Onsager's bound for 90 ions in an anisotropic harmonic trap

90 classical point ions move in three dimensions: 50 of kind A (charge q = 1) and 40 of kind B (charge q = 3). A pair at distance r has the energy qq′/r, and the trap gives each particle q(x² + 4y² + 9z²)/2. Enclose the lowest energy E₀.

Bounds are rounded outwards (lower ones down, upper ones up), and the balanced spring constants down. Gaps come from the printed bounds.

Onsager's idea is to smear each charge over a ball of radius a. By Newton's theorem that can only lower the repulsions, and it adds the self-energy 3q²/(5a). The result is a charged fluid, whose energy is convex in its density, so it can't lie below the fluid's equilibrium.

The fluid. A uniform ellipsoid with charge Q = 170 cancels the trap if its semi-axes have the product 3Q/14 = 255/7 and its depolarizing factors are 1/14, 2/7 and 9/14. The semi-axes X, Y, Z = 8.39861, 3.0582, 1.41831 balance spring constants of 0.99999, 3.99999, 8.99993, just below the true ones, which keeps the bound valid. Its energy is 0.9Q² R_F(X², Y², Z²) = 26010 × 0.2471588 ≈ 6428.60, with Carlson's elliptic integral.

Smearing also raises a particle's trap energy by (7/5)qa². The two costs are least at a³ = (3/14)q, when the ball has the fluid's density, and then total 0.9q²/a. The table uses the unrounded a.
kind | a | cost each | cost in all
A | 0.5984 | 1.50399 | 75.20
B | 0.8631 | 9.38527 | 375.41
Subtracting 450.61 gives E₀ ≥ 5977.99.

The best of 300 numerical descents gives 5977.99 ≤ E₀ ≤ 5983.73. Smearing adds 21.46 to each of its second moments Σqx², which the table compares with the fluid's.
axis | fluid's edge | farthest particle | fluid's moment | crystal's | smeared crystal's
x | 8.40 | 7.86 | 2398 | 2375 | 2396
y | 3.06 | 2.65 | 318.0 | 297.5 | 319.0
z | 1.42 | 1.04 | 68.39 | 47.07 | 68.53

Overlapping balls account for 13.6% of the gap (uncertified, from unrounded values): 62 AA pairs within 1.20, the closest at 0.90 (2.0%); 146 AB pairs within 1.46, the closest at 1.15 (5.6%) and 87 BB pairs within 1.73, the closest at 1.37 (6.0%). The rest is the smeared crystal's energy above the fluid's. Relative to the correlation energy, 444.9, by which the crystal undercuts the 6428.60 of the fluid, the gap is 1.3%. Other shapes, each at its best size, do no better:
smearing | lower bound | gap
hollow spheres | 5955.4 | 6.4%
Gaussian clouds | 5962.7 | 4.7%
balls of one radius, 0.802 | 5968.7 | 3.4%

By the virial theorem the trap holds a third of E₀, so in any ground state its energy is between 1992.66 and 1994.58.